SU(2) electrons at fillings 2/5, 9/10 and 11/10 of a Landau level that is 90% n = 1 and 10% n = 0, with Rytova–Keldysh screening

Electrons with two degenerate flavours on the infinite plane are confined to a Landau level that is 90% n = 1 and 10% n = 0, with ν particles per flux quantum. Lengths are in magnetic lengths ℓ, and energies in e²/ℓ. The sheet is polarizable, with screening length 2. The pair potential is v(r) = ∫₀^∞ exp(−z) dz/√(r² + 4z²), with transform v̂(k) = 2π/(k(1 + 2k)). The level's form factor is F = 1 − (9/20)x, with x = k². We bound ε, the least interaction energy per particle less the uniform mean field, over all flavour states, in this projected model.

Bounds are rounded outwards: lower ones and their terms down, and upper ones (the trial states' energies) up. Gaps and percentages come from the printed numbers.

The guiding centres Rⱼ have a structure factor s = ⟨|Σⱼ exp(ik·Rⱼ)|²⟩/N ≥ 0, averaged over angles and without the mean density's peak. Write x = k² and [f] = ∫s f exp(−x/2) dx. A particle has on average aₘ = 2ν − 2(−1)ᵐ + [Lₘ] ≥ 0 partners of relative angular momentum m, with Laguerre's Lₘ(x). Swapping a pair's flavours gives −(−1)ᵐ, so the SU(2) generators' structure factor, also nonnegative, has moments [Lₘ]′ = 3 − (3/2)aₘ for even m and −3 + (1/2)aₘ for odd m. Pairs of holes can't be negative in number either, so aₘ ≥ 12 − 12/ν for odd m and 4 − 4/ν for even m. With U = (1 − (9/20)x)² v̂/(4π), ε = ε₀ + [U]/2, where ε₀ = −½∫U exp(−x/2) dx = −0.22318, rounded down. Since s ≥ 0, any W ≤ U has [W] ≤ [U], and any Y ≥ 0 has [Y] ≥ 0. A certificate is a W whose moment the constraints bound from below. Interval arithmetic proves each inequality for all x > 0.

ν = 2/5.
W = 0.01L₀ + 0.011L₂ + 0.002L₃ = 0.023 − 0.028x + 0.017x²/2 − 0.002x³/6 ≤ U

x | 0.5 | 1 | 2.5 | 4 | 7 | 9.9 | 15
U | 0.1759 | 0.0504 | 0.0012 | 0.0320 | 0.1388 | 0.2601 | 0.4880
W | 0.0111 | 0.0032 | 0.0009 | 0.0257 | 0.1292 | 0.2555 | 0.3905

So [W] = 0.038 − 0.046ν + 0.01a₀ + 0.011a₂ + 0.002a₃, and ε ≥ −0.22318 + 0.00980 = −0.21338.

ν = 9/10.
W = 0.0056775L₀ − 0.0000005L₁ + 0.0059195L₂ − 0.0000005L₃ − 0.0000015L₄ + 0.000068L₅ = 0.0116625 − 0.012171x + 0.006589x²/2 − 0.0006735x³/6 + 0.0003385x⁴/24 − 0.000068x⁵/120 ≤ U
Y = 0.000001L₀ − 0.000001L₁ + 0.000001L₂ − 0.000001L₃ + 0.000001L₄ = 0.000001 − 0.000002x + 0.000004x²/2 − 0.000003x³/6 + 0.000001x⁴/24 ≥ 0

x | 0.5 | 1 | 1.4 | 2.3 | 4 | 7.4 | 10 | 16.8
U | 0.1759 | 0.0504 | 0.0172 | 0.0001 | 0.0320 | 0.1549 | 0.2644 | 0.5708
W | 0.0064 | 0.0027 | 0.0008 | 0.0001 | 0.0115 | 0.0862 | 0.1915 | 0.5700
Y | 4×10⁻⁷ | 5×10⁻⁷ | 9×10⁻⁷ | 2×10⁻⁶ | 4×10⁻⁶ | 0.00002 | 0.0001 | 0.0015

So [W] − [Y]′ = 0.023042 − 0.023325ν + 0.005679a₀ + 0.005921a₂ + 0.000068a₅, and ε ≥ −0.22318 + 0.00102 = −0.22216.

ν = 11/10. Use the same certificate.

So [W] − [Y]′ ≥ 0.00167 + 0.005679(a₀ − 4/11) + 0.005921(a₂ − 4/11) + 0.000068(a₅ − 12/11), and ε ≥ −0.22318 + 0.00083 = −0.22235.

Upper bounds come from Hartree–Fock states with full flavours and one partly filled. Uniform occupation f of a flavour gives its particles fε₀.

State | ν = 2/5 | ν = 9/10 | ν = 11/10
uniform occupation | −0.0892 | −0.2008 | −0.2049
stripes | −0.1877 (period 5) | −0.2135 (period 7.2) | −0.2152 (period 7.2)
triangular Wigner crystal | −0.1942 | −0.2164 (of holes) | −0.2176
triangular crystal of 2-particle bubbles | −0.1937 | −0.2094 (of holes) | −0.2119
triangular crystal of 3-particle bubbles | −0.1842 | – | –

Optimized lower bounds follow, first from the pair constraints up to a given m, and last with one group of them left out.

Constraints | ν = 2/5 | ν = 9/10 | ν = 11/10 | Time
s ≥ 0 alone | −0.2232 | −0.2232 | −0.2232 | –
m ≤ 1 | −0.2232 | −0.2232 | −0.2232 | 0.04 s
m ≤ 3 | −0.2131 | −0.2227 | −0.2228 | 0.06 s
m ≤ 5 | −0.2131 | −0.2222 | −0.2224 | 0.06 s
m ≤ 7 | −0.2131 | −0.2222 | −0.2224 | 0.08 s
m ≤ 11 | −0.2130 | −0.2222 | −0.2224 | 0.1 s
m ≤ 15 | −0.2130 | −0.2222 | −0.2224 | 0.2 s
m ≤ 19 | −0.2130 | −0.2222 | −0.2224 | 0.2 s
m ≤ 19 without aₘ ≥ 0 | −0.2232 | −0.2232 | −0.2224 | –
m ≤ 19 without the flavour channel | −0.2130 | −0.2222 | −0.2224 | –
m ≤ 19 without hole pairs | – | – | −0.2232 | –

With gaps relative to the best trial energy:
At ν = 2/5, −0.2130 ≤ ε ≤ −0.1942 (9.7%); at maximal polarization, the pair constraints of the one partly filled flavour give ε ≥ −0.2126.
At ν = 9/10, −0.22216 ≤ ε ≤ −0.2164 (2.7%); at maximal polarization, the pair constraints of the one partly filled flavour give ε ≥ −0.2169.
At ν = 11/10, −0.22235 ≤ ε ≤ −0.2176 (2.2%); at maximal polarization, the pair constraints of the one partly filled flavour give ε ≥ −0.2181.

The first amplitudes at the relaxations' optima are uncertified, and 0 means under 0.0005.

m | 0 | 1 | 2 | 3 | 4 | 5 | 6 | 7
pseudopotential Vₘ | 0.384 | 0.317 | 0.288 | 0.247 | 0.220 | 0.200 | 0.186 | 0.174
ν = 2/5: aₘ with pair constraints | 0 | 0.45 | 0 | 0 | 0.81 | 5.56 | 0 | 0
in the best trial state | 0 | 0.59 | 0 | 2.01 | 0 | 2.12 | 0 | 1.28
ν = 9/10: aₘ with pair constraints | 0 | 3.49 | 0 | 2.32 | 3.22 | 0 | 1.47 | 5.39
in the best trial state | 0 | 3.56 | 0 | 3.56 | 0 | 3.56 | 0 | 3.56
ν = 11/10: aₘ with pair constraints | 0.36 | 3.95 | 0.36 | 2.99 | 2.99 | 1.09 | 1.57 | 5.50